Temple's inequality for a linear rotor in an axial field

(a) A linear rotor has H = L² + V with V = 2 cos θ + 6 cos²θ, in units of its rotational constant. E₀ is its lowest energy with L_z = 1. Enclose E₀ from the mean and variance of H in simple states, with a proved bound on the next level.
(b) As in (a), with V = 6 cos θ + 6 cos²θ.

Bounds are rounded outwards (lower ones down, upper ones up), and energy variances are rounded up. Gaps and percentages come from the rounded numbers as printed.

(a) Writing ψ = f(θ) sin θ e^(iϕ) turns H into −∇² + V on f, where ∇²f = f″ + 3f′ cot θ, with weight sin³θ, and V gains the constant 2. With c = cos θ ∈ [−1, 1] and the constant 2 included, V = 6c² + 2c + 2.

Let E₁ be the next level in this sector. Without V, level n is n(n + 3). Since
  V − 11/6 = 6c² + 2c + 1/6 = 6(c + 1/6)² ≥ 0
min–max gives E₁ ≥ 4 + 11/6 = 35/6.

If E₁ ≥ ρ, then (H − E₀)(H − ρ) ≥ 0, so a state of mean energy η < ρ and variance σ² gives Temple's bounds η − σ²/(ρ − η) ≤ E₀ ≤ η. Take ρ = 35/6.

For f = 1 − c/2, (H − 3)f = −3c³ + 5c² + c/2 − 1. Averaging over the normalized measure, ⟨cⁿ⁺²⟩/⟨cⁿ⟩ = (n + 1)/(n + 5) and odd moments vanish, so ⟨c²⟩ = 1/5, ⟨c⁴⟩ = 3/35 and ⟨c⁶⟩ = 1/21. Then
  ‖f‖² = ⟨c²/4 − c + 1⟩ = 1/20 + 1 = 21/20
  (f, (H − 3)f) = ⟨3c⁴/2 − 11c³/2 + 19c²/4 + c − 1⟩ = 9/70 + 19/20 − 1 = 11/140
  ‖(H − 3)f‖² = ⟨9c⁶ − 30c⁵ + 22c⁴ + 11c³ − 39c²/4 − c + 1⟩ = 3/7 + 66/35 − 39/20 + 1 = 191/140
so η = 3 + (11/140)/(21/20) = 452/147 and σ² = (191/140)/(21/20) − (11/147)² < 1.3. Thus E₀ ≥ 452/147 − 1.3/(35/6 − 452/147) > 2.6035.

For f = 1 − c/5 − 2c²/5, (H − 3)f = −12c⁴/5 − 2c³ + 2c² + 7c/5 − 1/5. With ⟨c⁸⟩ = 1/33 as well,
  ‖f‖² = ⟨4c⁴/25 + 4c³/25 − 19c²/25 − 2c/5 + 1⟩ = 12/875 − 19/125 + 1 = 754/875
  (f, (H − 3)f) = ⟨24c⁶/25 + 32c⁵/25 − 14c⁴/5 − 74c³/25 + 9c²/5 + 36c/25 − 1/5⟩ = 8/175 − 6/25 + 9/25 − 1/5 = −6/175
  ‖(H − 3)f‖² = ⟨144c⁸/25 + 48c⁷/5 − 28c⁶/5 − 368c⁵/25 − 16c⁴/25 + 32c³/5 + 29c²/25 − 14c/25 + 1/25⟩ = 48/275 − 4/15 − 48/875 + 29/125 + 1/25 = 722/5775
so η = 3 + (−6/175)/(754/875) = 1116/377 and σ² = (722/5775)/(754/875) − (15/377)² < 0.144. Thus E₀ ≥ 1116/377 − 0.144/(35/6 − 1116/377) > 2.9100.

For f = 1 − 7c/20 − 2c²/5 + 3c³/20, (H − 3)f = 9c⁵/10 − 21c⁴/10 − 7c³/20 + 17c²/10 + c/20 − 1/5. With ⟨c¹⁰⟩ = 3/143 as well,
  ‖f‖² = ⟨9c⁶/400 − 3c⁵/25 + 11c⁴/200 + 29c³/50 − 271c²/400 − 7c/10 + 1⟩ = 3/2800 + 33/7000 − 271/2000 + 1 = 1523/1750
  (f, (H − 3)f) = ⟨27c⁸/200 − 27c⁷/40 + 189c⁶/400 + 203c⁵/100 − 53c⁴/20 − 199c³/200 + 141c²/80 + 3c/25 − 1/5⟩ = 9/2200 + 9/400 − 159/700 + 141/400 − 1/5 = −37/770
  ‖(H − 3)f‖² = ⟨81c¹⁰/100 − 189c⁹/50 + 189c⁸/50 + 453c⁷/100 − 2771c⁶/400 − 44c⁵/25 + 739c⁴/200 + 31c³/100 − 271c²/400 − c/50 + 1/25⟩ = 243/14300 + 63/550 − 2771/8400 + 2217/7000 − 271/2000 + 1/25 = 223/9750
so η = 3 + (−37/770)/(1523/1750) = 49334/16753 and σ² = (223/9750)/(1523/1750) − (925/16753)² < 0.0233. Thus E₀ ≥ 49334/16753 − 0.0233/(35/6 − 49334/16753) > 2.9367.

So 2.9367 ≤ E₀ ≤ 2.9448, a gap of 0.26% of the height above the bottom of the well (3.11). Numerically (uncertified) E₀ ≈ 2.94352. On the same scale the lower bounds 2.6035, 2.9100 and 2.9367 miss it by 11%, 1.1% and 0.22%, and the upper bounds 3.0749, 2.9603 and 2.9448 by 4.2%, 0.54% and 0.041%. With the numerical E₁ ≈ 8.409 for ρ, the last state would give about 2.94052 (uncertified).

(b) With c = cos θ ∈ [−1, 1] and the constant 2 included, V = 6c² + 6c + 2.

Without V, level n is n(n + 3). Since
  V − 1/2 = 6c² + 6c + 3/2 = 6(c + 1/2)² ≥ 0
min–max gives E₁ ≥ 4 + 1/2 = 9/2.

Take ρ = 9/2.

For f = 1 − c, (H − 2)f = 2c − 6c³. Averaging over the normalized measure, ⟨cⁿ⁺²⟩/⟨cⁿ⟩ = (n + 1)/(n + 5) and odd moments vanish, so ⟨c²⟩ = 1/5, ⟨c⁴⟩ = 3/35 and ⟨c⁶⟩ = 1/21. Then
  ‖f‖² = ⟨c² − 2c + 1⟩ = 1/5 + 1 = 6/5
  (f, (H − 2)f) = ⟨6c⁴ − 6c³ − 2c² + 2c⟩ = 18/35 − 2/5 = 4/35
  ‖(H − 2)f‖² = ⟨36c⁶ − 24c⁴ + 4c²⟩ = 12/7 − 72/35 + 4/5 = 16/35
so η = 2 + (4/35)/(6/5) = 44/21 and σ² = (16/35)/(6/5) − (2/21)² = 164/441. Thus E₀ ≥ 44/21 − (164/441)/(9/2 − 44/21) = 196/101 > 1.9405.

For f = 1 − c − c²/12 + c³/4, (H − 2)f = 3c⁵/2 + c⁴ − 2c³ − 5c²/6 + c/2 + 1/6. With ⟨c⁸⟩ = 1/33 and ⟨c¹⁰⟩ = 3/143 as well,
  ‖f‖² = ⟨c⁶/16 − c⁵/24 − 71c⁴/144 + 2c³/3 + 5c²/6 − 2c + 1⟩ = 1/336 − 71/1680 + 1/6 + 1 = 947/840
  (f, (H − 2)f) = ⟨3c⁸/8 + c⁷/8 − 25c⁶/12 + 11c⁵/24 + 115c⁴/36 − 7c³/6 − 97c²/72 + c/3 + 1/6⟩ = 1/88 − 25/252 + 23/84 − 97/360 + 1/6 = 1153/13860
  ‖(H − 2)f‖² = ⟨9c¹⁰/4 + 3c⁹ − 5c⁸ − 13c⁷/2 + 23c⁶/6 + 29c⁵/6 − 35c⁴/36 − 3c³/2 − c²/36 + c/6 + 1/36⟩ = 27/572 − 5/33 + 23/126 − 1/12 − 1/180 + 1/36 = 257/15015
so η = 2 + (1153/13860)/(947/840) = 64808/31251 and σ² = (257/15015)/(947/840) − (2306/31251)² < 0.00974. Thus E₀ ≥ 64808/31251 − 0.00974/(9/2 − 64808/31251) > 2.0697.

So 2.0697 ≤ E₀ ≤ 2.0738, a gap of 0.11% of the height above the bottom of the well (3.57). Numerically (uncertified) E₀ ≈ 2.07316. On the same scale the lower bounds 1.9405 and 2.0697 miss it by 3.7% and 0.097%, and the upper bounds 2.0953 and 2.0738 by 0.62% and 0.018%. With the numerical E₁ ≈ 8.174 for ρ, the last state would give about 2.07219 (uncertified).